Slowest relaxation of a stirred mixture of 4 species

N particles react by
A + B ⇌ A + C, k = 2 forward, 2 back
A + C ⇌ 2B, k = 2 forward, 4 back
A + D ⇌ B + D, k = 1 forward, 2 back
A + D ⇌ C + D, k = 2 forward, 4 back
2B ⇌ B + C, k = 2 forward, 2 back
B + C ⇌ 2C, k = 1 forward, 1 back
B + D ⇌ C + D, k = 1 forward, 1 back
at rates k·nn′/N, or k·n(n − 1)/N for like reactants. Bound the master equation's least nonzero decay rate Δ, over all compositions, as N → ∞.

All bounds are rounded outwards (lower ones down, upper ones up). The percentage width comes from the printed bounds.

Write dp/dt = −Hp/N. Detailed balance holds at A:B:C:D = 2:1:1:1, so H is similar to a sum of positive terms hᵢⱼ, one for each pair of particles. It conserves n(D). Two particles: H = [[2,−2,0,0,0], [−2,4,−8,0,0], [0,−2,12,−2,0], [0,0,−4,3,−2], [0,0,0,−1,2]] on AB,AC,BB,BC,CC; H = [[3,−2,−4], [−1,3,−1], [−2,−1,5]] on AD,BD,CD; and H = 0 on any other pair. So a pair term has norm at most 14.319.

Upper bounds. The fractions obey a′ = −2ac − 3ad + 4b² + 2bd + 4cd, b′ = −2ab + 6ac + ad − 10b² + bc − 3bd + c² + cd, c′ = 2ab − 4ac + 2ad + 6b² − bc + bd − c² − 5cd, d′ = 0. Near an equilibrium, linear observables are eigenfunctions up to an error of order 1/√N, so each nonzero eigenvalue x of the linearized dynamics is at least Δ. Among the species present, its matrix is minus the Jacobian. For absent species it is instead minus the rate matrix of one such particle in that background, which counts as lost when a reaction leaves two of them. A search for equilibria with low x gave these examples. By composition A:B:C:D,
1:0:0:0 has [[0,0,0,0], [0,2,−2,0], [0,−2,4,0], [0,0,0,3]], x(x − 3)(x² − 6x + 4) = 0, so Δ ≤ 3 − √5 ≤ 0.7640.
0:0:0:1 has [[3,−2,−4,0], [−1,3,−1,0], [−2,−1,5,0], [0,0,0,0]], x²(x − 4)(x − 7) = 0, so Δ ≤ 4.
2:1:1:0 has [[2,−8,4,0], [−4,23,−15,0], [2,−15,11,0], [0,0,0,0]]/4, x²(2x² − 18x + 7) = 0, so Δ ≤ (9 − √67)/2 ≤ 0.4074.
12:6:6:1 has [[15,−50,20,0], [−25,141,−91,0], [10,−91,71,0], [0,0,0,0]]/25, x²(125x² − 1135x + 692) = 0, so Δ ≤ 0.6573.
2:1:1:1 has [[5,−10,0,0], [−5,26,−16,0], [0,−16,16,0], [0,0,0,0]]/5, x²(5x² − 47x + 64) = 0, so Δ ≤ (47 − √929)/10 ≤ 1.653.
2:1:1:2 has [[8,−12,−4,0], [−6,29,−17,0], [−2,−17,21,0], [0,0,0,0]]/6, x²(9x² − 87x + 160) = 0, so Δ ≤ (29 − √201)/6 ≤ 2.471.

Lower bounds. H² sums products of pair terms that coincide (≥ 0), share one particle (T) or are disjoint (R ≥ 0). If T + tR ≥ κH for n particles and some fixed t, averaging over the n-subsets of N particles gives T + tR(n − 3)/(N − 3) ≥ κH(N − 2)/(n − 2). For large N the left side is at most H², so Δ ≥ κ/(n − 2). For n = 3, κ is the least generalized eigenvalue away from the zero mode. On the classes of connected states on which H acts:
AAB,AAC,ABB,ABC,ACC,BBB,BBC,BCC,CCC: H = [[4,−4,0,0,0,0,0,0,0], [−4,8,−8,0,0,0,0,0,0], [0,−4,16,−4,0,0,0,0,0], [0,0,−8,9,−6,−24,0,0,0], [0,0,0,−3,10,0,−8,0,0], [0,0,0,−2,0,36,−4,0,0], [0,0,0,0,−4,−12,18,−6,0], [0,0,0,0,0,0,−6,8,−6], [0,0,0,0,0,0,0,−2,6]], T = [[16,−24,16,0,0,0,0,0,0], [−24,40,−64,16,0,0,0,0,0], [8,−32,136,−58,20,48,0,0,0], [0,16,−116,116,−80,−696,96,0,0], [0,0,20,−40,72,168,−96,16,0], [0,0,8,−58,28,888,−156,20,0], [0,0,0,24,−48,−468,234,−86,24], [0,0,0,0,8,60,−86,68,−54], [0,0,0,0,0,0,8,−18,30]], κ = −1.151
AAD,ABD,ACD,BBD,BCD,CCD: H = [[6,−2,−4,0,0,0], [−2,8,−3,−4,−4,0], [−4,−3,12,−8,−2,−8], [0,−1,−2,18,−3,0], [0,−2,−1,−6,11,−4], [0,0,−2,0,−2,12]], T = [[18,−8,−36,40,16,32], [−8,50,−24,−56,−28,40], [−36,−24,114,−88,−2,−124], [10,−14,−22,170,−45,24], [8,−14,−1,−90,92,−66], [8,10,−31,24,−33,94]], κ = 0.2638
ADD,BDD,CDD: H = [[6,−4,−8], [−2,6,−2], [−4,−2,10]], T = [[38,−16,−60], [−8,24,−8], [−30,−8,68]], (κ − 4)(κ − 7) = 0, κ = 4
That proves nothing.
For n = 4, t = 1, κ is the least generalized eigenvalue away from the zero mode. On the classes of connected states on which H acts:
the 14 states connected to AAAB: κ = −1.415
the 10 states connected to AAAD: κ = 0.7852
AADD,ABDD,ACDD,BBDD,BCDD,CCDD: H = [[12,−4,−8,0,0,0], [−4,14,−4,−8,−8,0], [−8,−4,20,−8,−4,−16], [0,−2,−2,24,−4,0], [0,−4,−2,−8,19,−6], [0,0,−4,0,−3,22]], T + R = [[148,−56,−180,96,64,128], [−56,206,−52,−192,−156,112], [−180,−52,426,−160,−44,−528], [24,−48,−40,424,−110,52], [32,−78,−22,−220,340,−188], [32,28,−132,52,−94,424]], κ = 6.143
ADDD,BDDD,CDDD: H = [[9,−6,−12], [−3,9,−3], [−6,−3,15]], T + R = [[114,−48,−180], [−24,72,−24], [−90,−24,204]], (κ − 8)(κ − 14) = 0, κ = 8
That proves nothing.

Lower bounds on Δ as n grows. Knabe's version uses only the n-particle gap ε and the pair term's norm, and the other columns are κ/(n − 2):
n | largest matrix | gap ε of H ≥ | Knabe (ε − 14.319)/(n − 2) | t = 0 | t = 1 | t = 100 | seconds
3 | 9 | 1.281 | none | fails (≈ −1.2) | fails (≈ −1.2) | fails (≈ −1.2) | 0.02
4 | 14 | 1.521 | none | fails (≈ −0.76) | fails (≈ −0.71) | fails (≈ −0.34) | 0.03
5 | 20 | 1.742 | none | fails (≈ −0.56) | fails (≈ −0.48) | fails (≈ −0.074) | 0.03
7 | 35 | 2.225 | none | fails (≈ −0.35) | fails (≈ −0.23) | 0.208 | 0.07
10 | 65 | 3.13 | none | fails (≈ −0.21) | fails (≈ −0.032) | 0.363 | 0.1
15 | 135 | 5.058 | none | fails (≈ −0.10) | 0.151 | 0.3997 | 0.4
25 | 350 | 9.274 | none | fails (≈ −0.020) | 0.311 | 0.4038 | 3

So 0.4038 ≤ Δ ≤ 0.4074, a width of 0.88% of the upper bound. A worst state (uncertified) at n = 25, t = 100 has mean composition 50:24:26:≈0%, against 50:25:25:0% for the best equilibrium above.